H₅⁴⁺ as a trigonal bipyramid: a lower bound from the local energy of a combination of Slater functions

An electron moves around these fixed nuclei, with positions (x, y, z) in bohr:
  1: charge 1 at (2.89, 0, 0)
  2: charge 1 at (−1.44, 2.5, 0)
  3: charge 1 at (−1.44, −2.5, 0)
  4: charge 1 at (0, 0, 4.1)
  5: charge 1 at (0, 0, −4.1)
E is the ground-state energy. In atomic units, without the constant repulsion between the nuclei, H = −∇²/2 + V, where V is the sum over the nuclei of −(charge)/(distance from the nucleus). Write Δ for ∇².
A variational calculation with many Gaussians gives E ≈ −1.39430 (computed). The task is to prove a lower bound without a basis set.

Terms that are alike share a coefficient, and are written as sums:
  Σ is over all the nuclei
  Σ_A is over nuclei 1, 2 and 3
  Σ_B is over nuclei 4 and 5
  Σ_K is over the pairs (1, 2), (1, 3) and (2, 3), 5.0 apart
  Σ_L is over the pairs (1, 4), (1, 5), (2, 4), (2, 5), (3, 4) and (3, 5), 5.0 apart
  Σ_T is over the triple (1, 2, 3)
  Σ_U is over the triples (1, 2, 4), (1, 2, 5), (1, 3, 4), (1, 3, 5), (2, 3, 4) and (2, 3, 5)
Inside a sum, a, b and d are the electron's distances from the first, second and third nucleus. So |∇a| = 1 and Δa = 2/a, and c = ∇a·∇b is the cosine of the angle between the directions to the two nuclei. Also r² = x² + y² + z².

For a positive function P, which may have cusps but no kink across a surface, the local energy of φ = P is
  W = Hφ/φ = V − ΔP/(2P).
For any state ψ, integration by parts gives ⟨ψ|H − W|ψ⟩ = ∫|∇ψ − ψ∇φ/φ|²/2 ≥ 0, so E ≥ inf W (Barta's inequality). If P is a linear combination of fixed functions, W ≥ a given bound is one linear constraint on the coefficients for each point, so the best bound comes from linear programs, and needs no integrals. Only a few constraints are active. Adding a multiple of f to P changes W at the rate ((V − W)f − Δf/2)/P. The sum of these rates, weighted by the active constraints' Lagrange multipliers, is the rate at which the best bound starts to change, so it gives the coefficient's sign. The exception is an f that outgrows P far away, as a negative coefficient would then make P negative. Limits are for ε → 0⁺. Where W diverges, the constraint is that its leading coefficient is not negative, and the rates are those of that coefficient. The rates use the printed coefficients. Multipliers and optimized values are only computed. The multipliers add up to 1, apart from those where W diverges, and negligible ones are left out. “Proved” means that P > 0 and W ≥ the bound were verified for all configurations by interval arithmetic on boxes, with 1/r as a coordinate far away, and with each pole bounded through its coefficient. Proved bounds are rounded down, and the gaps and their percentages come from the bounds and E as printed.

Far away, W tends to −k²/2 if P falls off as exp(−kr), so the bound can only approach E if k ≤ √(−2E) ≈ 1.67. Start with equal orbitals on all the nuclei, P = Σ(exp(−1.4a)). At a nucleus, W has a pole with coefficient 1.4/P minus the charge. For one nucleus of each kind:
  nucleus 1: P ≈ 1.004, coefficient 0.394
  nucleus 4: P ≈ 1.003, coefficient 0.396
No pole is negative, and E ≥ −2.04 is proved, which leaves a gap of 0.65 to the computed E. W is lowest at (0, 0, 0), 2.9 from nuclei 1, 2 and 3, which is constraint (1).

Each new term comes from a scan of simple ones, with exponents and constants sized from the variational calculation. Every candidate in turn is added, with all the coefficients roughly optimized, and is set aside if that fails or makes them very large. One of the rest is picked by how close its bound comes to the computed E, with a penalty for a long formula. The other candidates shown are sampled afterwards, favouring those that gain, but leaving out any that beat it or nearly tie. Pairs of the candidates shown are tried too, though some may be skipped. A pair is kept only if it looks clearly better than those tried that include the term picked and have no tiny coefficient. The search also tries dropping a term that it added earlier. These tries are reported only when they are adopted.

Round 1. About 80 candidates are tried for a term βf, including these:
  f = Σ_T(exp(−0.47a − 0.47b − 0.47d)).
  f = Σ_L(b² exp(−1.4a)), Δf = Σ_L((6 − 2.8b²/a + 1.96b² − 5.6bc) exp(−1.4a)). It outgrows P far away, so β ≥ 0.
  f = Σ_B(a³ exp(−1.4a)), Δf = Σ_B((12a − 11.2a² + 1.96a³) exp(−1.4a)). It outgrows P far away, so β ≥ 0.
  f = Σ_U(exp(−0.47a − 0.47b − 0.47d)).
  f = Σ_L((b² − a²) exp(−2b)), Δf = Σ_L((4a²/b − 12b − 4a² + 8ac + 4b²) exp(−2b)).
  f = Σ_K(exp(−a − b)), Δf = Σ_K((−2/a − 2/b + 2 + 2c) exp(−a − b)).
With all the coefficients optimized again:
  f | rate at (1) | best β | bound
  Σ_T(exp(−0.47a − 0.47b − 0.47d)) | 0.29 | 22 | −1.68
  Σ_L(b² exp(−1.4a)) | −4.9 | no gain (meaning under about 1% of what is left to gain)
  Σ_B(a³ exp(−1.4a)) | 4.0 | 0.19 | −1.74
  Σ_U(exp(−0.47a − 0.47b − 0.47d)) | 0.71 | 6.1 | −1.51
  Σ_L((b² − a²) exp(−2b)) | 0.22 | no gain
  Σ_K(exp(−a − b)) | 0.11 | 17 | −1.90
Keep Σ_U(exp(−0.47a − 0.47b − 0.47d)), so that P = Σ(exp(−1.4a)) + β Σ_U(exp(−0.47a − 0.47b − 0.47d)).
With β = 6, E ≥ −1.507 is proved, which leaves a gap of 0.11.
At the optimum, the active constraint is:
  (1) (−2.44, 1.65, 0.04), 1.3 from nucleus 2: multiplier 1

Round 2. About 70 candidates are tried for a term γf, including these:
  f = Σ_K(exp(−1.4b)/(5 + a) + exp(−1.4a)/(5 + b)), Δf = Σ_K((−2.8/(a(5 + b)) + 1.96/(5 + b) − 2/(b(5 + b)²) + 2.8c/(5 + b)² + 2/(5 + b)³) exp(−1.4a) + (−2.8/(b(5 + a)) + 1.96/(5 + a) − 2/(a(5 + a)²) + 2.8c/(5 + a)² + 2/(5 + a)³) exp(−1.4b)).
  f = Σ_L(exp(−1.12a − 0.28b)), Δf = Σ_L((−2.24/a − 0.56/b + 0.0784(17 + 8c)) exp(−1.12a − 0.28b)).
  f = Σ_A(exp(−1.4a)/(5 + a)), Δf = Σ_A((−2.8/(a(5 + a)) + 1.96/(5 + a) − 2/(a(5 + a)²) + 2.8/(5 + a)² + 2/(5 + a)³) exp(−1.4a)).
  f = Σ_A(a exp(−1.4a)), Δf = Σ_A((2/a − 5.6 + 1.96a) exp(−1.4a)). It outgrows P far away, so γ ≥ 0.
With all the coefficients optimized again:
  f | rate at (1) | best γ | bound
  Σ_K(exp(−1.4b)/(5 + a) + exp(−1.4a)/(5 + b)) | 0.0022 | no gain
  Σ_L(exp(−1.12a − 0.28b)) | 0.038 | 3.6 | −1.465
  Σ_A(exp(−1.4a)/(5 + a)) | −0.0097 | −2.8 | −1.467
  Σ_A(a exp(−1.4a)) | 0.33 | 0.27 | −1.461
Keep Σ_A(a exp(−1.4a)), so that P = Σ(exp(−1.4a)) + β Σ_U(exp(−0.47a − 0.47b − 0.47d)) + γ Σ_A(a exp(−1.4a)).
With γ = 0.27 and β = 5.9, E ≥ −1.461 is proved, which leaves a gap of 0.067.
At the optimum, the active constraints are:
  (1) (−0.9, 1.6, 0), 1.0 from nucleus 2: multiplier 1
  (2) (ε − 1.44, 2.5, 0), on nucleus 2: the coefficient of 1/ε in W, multiplier 0.14

Round 3. So far k = 1.4. Try other values in P = Σ(exp(−ka)) + β Σ_U(exp(−ka/3 − kb/3 − kd/3)) + γ Σ_A(a exp(−ka)), with k/3 rounded up to two digits, optimizing the coefficients for each:
  k = 1.2: −1.502
  k = 1.3: −1.480
  k = 1.4: −1.461
  k = 1.5: −1.510
  k = 1.6: −1.620
So k stays at 1.4.

Round 4. About 70 candidates are tried for a term δf, including these:
  f = Σ_L(exp(−1.12a − 0.28b)).
  f = Σ_K(b² exp(−1.4a) + a² exp(−1.4b)), Δf = Σ_K((6 − 2.8b²/a + 1.96b² − 5.6bc) exp(−1.4a) + (6 − 2.8a²/b + 1.96a² − 5.6ac) exp(−1.4b)). It outgrows P far away, so δ ≥ 0.
  f = Σ_L((a − b)² exp(−0.7a − 0.7b)), Δf = Σ_L((4(a − b)/a − 1.4(a − b)²/a − 4(a − b)/b − 1.4(a − b)²/b + 4(1 − c) + 0.98(1 + c)(a − b)²) exp(−0.7a − 0.7b)).
  f = Σ_K((a + b)² exp(−0.7a − 0.7b)), Δf = Σ_K((4(a + b)/a − 1.4(a + b)²/a + 4(a + b)/b − 1.4(a + b)²/b + 4(1 + c) − 5.6(1 + c)(a + b) + 0.98(1 + c)(a + b)²) exp(−0.7a − 0.7b)). It outgrows P far away, so δ ≥ 0.
With all the coefficients optimized again:
  f | rates at (1), (2) | weighted sum | best δ | bound
  Σ_L(exp(−1.12a − 0.28b)) | 0.034, 0.045 | 0.040 | 0.68 | −1.443
  Σ_K(b² exp(−1.4a) + a² exp(−1.4b)) | −11, 16 | −8.8 | no gain
  Σ_L((a − b)² exp(−0.7a − 0.7b)) | 0.22, 0.12 | 0.24 | 0.14 | −1.438
  Σ_K((a + b)² exp(−0.7a − 0.7b)) | −0.28, −0.93 | −0.41 | no gain
Keep Σ_L((a − b)² exp(−0.7a − 0.7b)), so that P = Σ(exp(−1.4a)) + β Σ_U(exp(−0.47a − 0.47b − 0.47d)) + γ Σ_A(a exp(−1.4a)) + δ Σ_L((a − b)² exp(−0.7a − 0.7b)).
With δ = 0.14, γ = 0.237 and β = 8.5, E ≥ −1.438 is proved, which leaves a gap of 0.044.
At the optimum, the active constraints are:
  (1) (−0.2, 2.5, 0), 1.2 from nucleus 2: multiplier 0.72
  (2) (−1.4, 2.4, 3.2), 2.9 from nucleus 4: multiplier 0.28
  (3) (ε − 1.44, 2.5, 0), on nucleus 2: the coefficient of 1/ε in W, multiplier 0.16

Round 5. About 70 candidates are tried for a term ηf, including these:
  f = Σ_K(exp(−1.4b)/(5 + a) + exp(−1.4a)/(5 + b)).
  f = Σ_K(exp(−0.7a − 0.7b)), Δf = Σ_K((−1.4/a − 1.4/b + 0.98(1 + c)) exp(−0.7a − 0.7b)).
  f = Σ_B(exp(−1.4a)/(5 + a)), Δf = Σ_B((−2.8/(a(5 + a)) + 1.96/(5 + a) − 2/(a(5 + a)²) + 2.8/(5 + a)² + 2/(5 + a)³) exp(−1.4a)).
  f = Σ_A(exp(−1.4a)), Δf = Σ_A((1.96 − 2.8/a) exp(−1.4a)).
  f = Σ_K(exp(−0.7a − 0.7b)/(a + b)), Δf = Σ_K((−1.4/(a(a + b)) − 1.4/(b(a + b)) + 0.98(1 + c)/(a + b) − 2/(a(a + b)²) − 2/(b(a + b)²) + 2.8(1 + c)/(a + b)² + 4(1 + c)/(a + b)³) exp(−0.7a − 0.7b)).
  f = Σ_L(exp(−1.4a)/(5 + b)), Δf = Σ_L((−2.8/(a(5 + b)) + 1.96/(5 + b) − 2/(b(5 + b)²) + 2.8c/(5 + b)² + 2/(5 + b)³) exp(−1.4a)).
With all the coefficients optimized again:
  f | rates at (1), (2), (3) | weighted sum | best η | bound
  Σ_K(exp(−1.4b)/(5 + a) + exp(−1.4a)/(5 + b)) | −0.0029, −0.0054, 0.052 | 0.0047 | 6.4 | −1.428
  Σ_K(exp(−0.7a − 0.7b)) | 0.014, −0.0033, −0.012 | 0.0072 | 0.92 | −1.434
  Σ_B(exp(−1.4a)/(5 + a)) | −0.00046, −0.0059, −0.00012 | −0.0020 | −2.5 | −1.434
  Σ_A(exp(−1.4a)) | −0.033, −0.023, 0.26 | 0.011 | 1.3 | −1.432
  Σ_K(exp(−0.7a − 0.7b)/(a + b)) | 0.0034, −0.0011, −0.00085 | 0.0020 | 4.3 | −1.432
  Σ_L(exp(−1.4a)/(5 + b)) | −0.0057, −0.0045, 0.052 | 0.0030 | 6.8 | −1.433
Keep Σ_K(exp(−1.4b)/(5 + a) + exp(−1.4a)/(5 + b)), so that P = Σ(exp(−1.4a)) + β Σ_U(exp(−0.47a − 0.47b − 0.47d)) + γ Σ_A(a exp(−1.4a)) + δ Σ_L((a − b)² exp(−0.7a − 0.7b)) + η Σ_K(exp(−1.4b)/(5 + a) + exp(−1.4a)/(5 + b)).
With η = 6, δ = 0.28, γ = 0.55 and β = 17, E ≥ −1.429 is proved, which leaves a gap of 0.035.

In all, P = Σ(exp(−1.4a)) + 17 Σ_U(exp(−0.47a − 0.47b − 0.47d)) + 0.55 Σ_A(a exp(−1.4a)) + 0.28 Σ_L((a − b)² exp(−0.7a − 0.7b)) + 6 Σ_K(exp(−1.4b)/(5 + a) + exp(−1.4a)/(5 + b))
gives E ≥ −1.429. The gap is 2.5% of the binding energy, −E.